Bounds on BH₃⁶⁺ (line, R = 2 bohr) carried over from other molecules

Two electrons move in the continuum around fixed nuclei: H(1), B, H(2) and H(3) lie on a line in that order, with spacing R, where R = 2. In atomic units Ĥ = h₁ + h₂ + 1/r₁₂, with h = −∇²/2 − 1/r_H(1) − 5/r_B − 1/r_H(2) − 1/r_H(3). Energies omit the nuclear repulsion, 1/2 + 2·5/2 + 1/4 + 5/4 + 1/6 ≈ 7.167. The point group is C∞v, of whose rotations about the z axis only multiples of 45° are used to sort the states. How well do certified results for other charges and sizes bound the energy E of its lowest singlet and triplet, with no new integral?

Bounds are rounded outwards (lower ones down, upper ones up), with L/κ and its weighted sum rounded down and the cost of missing charge up. Percentages come from the printed numbers.

Let another molecule have the certified lower bound L, and fit on some of these centres when enlarged κ times. Scaling gives κT − ΣZ/r + 1/r₁₂ ≥ L/κ with its charges Z, where T is the kinetic energy. From a library of solved molecules of comparable charge and size, a linear program picks some, with weights w that use no more repulsion than Ĥ has (Σw ≤ 1), and leave a share t = 1 − Σwκ ≥ 0 of T. If charges totalling z are missing once w is rounded down, they and tT are bounded like a hydrogenic atom, which costs z²/t for singlets and 5z²/(8t) for triplets. Then E is at least Σ wL/κ less that cost. Each row names a molecule, its charges and the centres that it is put on, and κ is the first two centres' distance here over that in the molecule (rounded up if irrational).

singlets of diatomics | L | κ | Z at H(1) | Z at B | Z at H(2) | Z at H(3) | L/κ | w
BH⁴⁺ (5, 1) on B, H(1) | −22.698 | 2/3 = 2/3 | 1 | 5 | 0 | 0 | −34.047 | 0.1875
BLi⁶⁺ (5, 3) on B, H(1) | −24.434 | 2/2.5 = 0.8 | 3 | 5 | 0 | 0 | −30.543 | 13/48
BLi⁶⁺ (5, 3) on B, H(2) | −24.434 | 2/2.5 = 0.8 | 0 | 5 | 3 | 0 | −30.543 | 0.31
BLi⁶⁺ (5, 3) on H(3), H(2) | −24.434 | 2/2.5 = 0.8 | 0 | 0 | 3 | 5 | −30.543 | 0.01
B₂⁸⁺ (5, 5) on B, H(3) | −29.508 | 4/2 = 2 | 0 | 5 | 0 | 5 | −14.754 | 0.1875
NH⁶⁺ (7, 1) on B, H(2) | −45.582 | 2/2.5 = 0.8 | 0 | 7 | 1 | 0 | −56.978 | 0.03125
weighted sum |  | 2993/3000 | 1 | 2399/480 | 0.99125 | 0.9875 | −28.9766 | 2393/2400

With z = 1/480 + 0.00875 + 0.0125 and t = 7/3000, E ≥ −28.9766 − 0.2334 = −29.2100.

singlets of up to three centres | L | κ | Z at H(1) | Z at B | Z at H(2) | Z at H(3) | L/κ | w
BeHeH⁵⁺ (4, 1, 2) on B, H(2), H(3) | −15.660 | 2/2 = 1 | 0 | 4 | 1 | 2 | −15.660 | 0.2
CHeH⁷⁺ (6, 1, 2) on B, H(2), H(3) | −35.076 | 2/1.5 = 4/3 | 0 | 6 | 1 | 2 | −26.307 | 0.3
BeLi⁵⁺ (4, 3) on B, H(1) | −16.063 | 2/2.5 = 0.8 | 3 | 4 | 0 | 0 | −20.079 | 0.1
BLi⁶⁺ (5, 3) on B, H(1) | −24.434 | 2/2.5 = 0.8 | 3 | 5 | 0 | 0 | −30.543 | 7/30
BLi⁶⁺ (5, 3) on B, H(2) | −24.434 | 2/2.5 = 0.8 | 0 | 5 | 3 | 0 | −30.543 | 1/6
weighted sum |  | 1 | 1 | 5 | 1 | 1 | −25.2492 | 1

No charge is missing, so E ≥ −25.2492.

singlets of up to four centres | L | κ | Z at H(1) | Z at B | Z at H(2) | Z at H(3) | L/κ | w
BeH₃⁵⁺ (1, 4, 1, 1) on H(1), B, H(2), H(3) | −15.656 | 2/2.5 = 0.8 | 1 | 4 | 1 | 1 | −19.570 | 1
weighted sum |  | 0.8 | 1 | 4 | 1 | 1 | −19.5700 | 1

With z = 1 and t = 0.2, E ≥ −19.5700 − 5.0000 = −24.5700. From above, the library's best singlet trial function for this shape, that of BeH₃⁵⁺ (1, 4, 1, 1) on H(1), B, H(2), H(3), with κ = 0.8, has T ≤ 13.655, 1/r₁₂ ≤ 2.191 and Σ1/r ≥ 0.799 at H(1), 7.375 at B, 0.800 at H(2) and 0.400 at H(3), so E ≤ 13.655/0.8² + (2.191 − 0.799 − 5·7.375 − 0.800 − 0.400)/0.8 ≤ −24.517.

triplets of diatomics | L | κ | Z at H(1) | Z at B | Z at H(2) | Z at H(3) | L/κ | w
BH⁴⁺ (5, 1) on B, H(1) | −15.453 | 2/3 = 2/3 | 1 | 5 | 0 | 0 | −23.180 | 0.1875
BLi⁶⁺ (5, 3) on B, H(1) | −19.815 | 2/2.5 = 0.8 | 3 | 5 | 0 | 0 | −24.769 | 13/48
BLi⁶⁺ (5, 3) on B, H(2) | −19.815 | 2/2.5 = 0.8 | 0 | 5 | 3 | 0 | −24.769 | 0.31
BLi⁶⁺ (5, 3) on H(3), H(2) | −19.815 | 2/2.5 = 0.8 | 0 | 0 | 3 | 5 | −24.769 | 0.01
B₂⁸⁺ (5, 5) on B, H(3) | −29.508 | 4/2 = 2 | 0 | 5 | 0 | 5 | −14.754 | 0.1875
NH⁶⁺ (7, 1) on B, H(2) | −30.191 | 2/2.5 = 0.8 | 0 | 7 | 1 | 0 | −37.739 | 0.03125
weighted sum |  | 2993/3000 | 1 | 2399/480 | 0.99125 | 0.9875 | −22.9264 | 2393/2400

With z = 1/480 + 0.00875 + 0.0125 and t = 7/3000, E ≥ −22.9264 − 0.1459 = −23.0723.

triplets of up to three centres | L | κ | Z at H(1) | Z at B | Z at H(2) | Z at H(3) | L/κ | w
BHe₂⁷⁺ (2, 5, 2) on H(1), B, H(2) | −20.802 | 2/1.5 = 4/3 | 2 | 5 | 2 | 0 | −15.602 | 0.03125
BeHeH⁵⁺ (4, 1, 2) on B, H(2), H(3) | −12.305 | 2/2 = 1 | 0 | 4 | 1 | 2 | −12.305 | 0.25
CHeH⁷⁺ (6, 1, 2) on B, H(2), H(3) | −24.602 | 2/1.5 = 4/3 | 0 | 6 | 1 | 2 | −18.452 | 0.25
BHe⁵⁺ (5, 2) on B, H(2) | −17.010 | 2/2.5 = 0.8 | 0 | 5 | 2 | 0 | −21.263 | 0.03125
BLi⁶⁺ (5, 3) on B, H(1) | −19.815 | 2/2.5 = 0.8 | 3 | 5 | 0 | 0 | −24.769 | 0.3125
BLi⁶⁺ (5, 3) on B, H(2) | −19.815 | 2/2.5 = 0.8 | 0 | 5 | 3 | 0 | −24.769 | 0.125
weighted sum |  | 1 | 1 | 5 | 1 | 1 | −19.6778 | 1

No charge is missing, so E ≥ −19.6778.

triplets of up to four centres | L | κ | Z at H(1) | Z at B | Z at H(2) | Z at H(3) | L/κ | w
BeH₃⁵⁺ (1, 4, 1, 1) on H(1), B, H(2), H(3) | −11.444 | 2/2.5 = 0.8 | 1 | 4 | 1 | 1 | −14.305 | 1
weighted sum |  | 0.8 | 1 | 4 | 1 | 1 | −14.3050 | 1

With z = 1 and t = 0.2, E ≥ −14.3050 − 3.1250 = −17.4300. From above, the library's best triplet trial function for this shape, that of BeH₃⁵⁺ (1, 4, 1, 1) on H(1), B, H(2), H(3), with κ = 0.8, has T ≤ 9.041, 1/r₁₂ ≤ 0.604 and Σ1/r ≥ 0.653 at H(1), 4.663 at B, 1.280 at H(2) and 0.498 at H(3), so E ≤ 9.041/0.8² + (0.604 − 0.653 − 5·4.663 − 1.280 − 0.498)/0.8 ≤ −17.300.

Solving this system directly shows the losses. In brackets is each bound's distance from the direct upper bound, relative to the ionization energy (the ion's ground energy, from a separate trial function, less this level's upper bound: −13.750 + 24.531 = 10.781 for ¹Σ⁺, −13.750 + 17.346 = 3.596 for ³Σ⁺):

spin | direct enclosure | direct, without electron repulsion | carried lower bounds | carried upper bound
singlet | [−24.5311465, −24.5311352] | −27.534 (28%) | −29.2100 (43%), −25.2492 (6.7%), −24.5700 (0.36%) | −24.517 (0.13%)
triplet | [−17.35008, −17.34607] | −18.308 (27%) | −23.0723 (159%), −19.6778 (65%), −17.4300 (2.3%) | −17.300 (1.3%)

The carried bounds alone put the triplet at least 7.0870 above the singlet.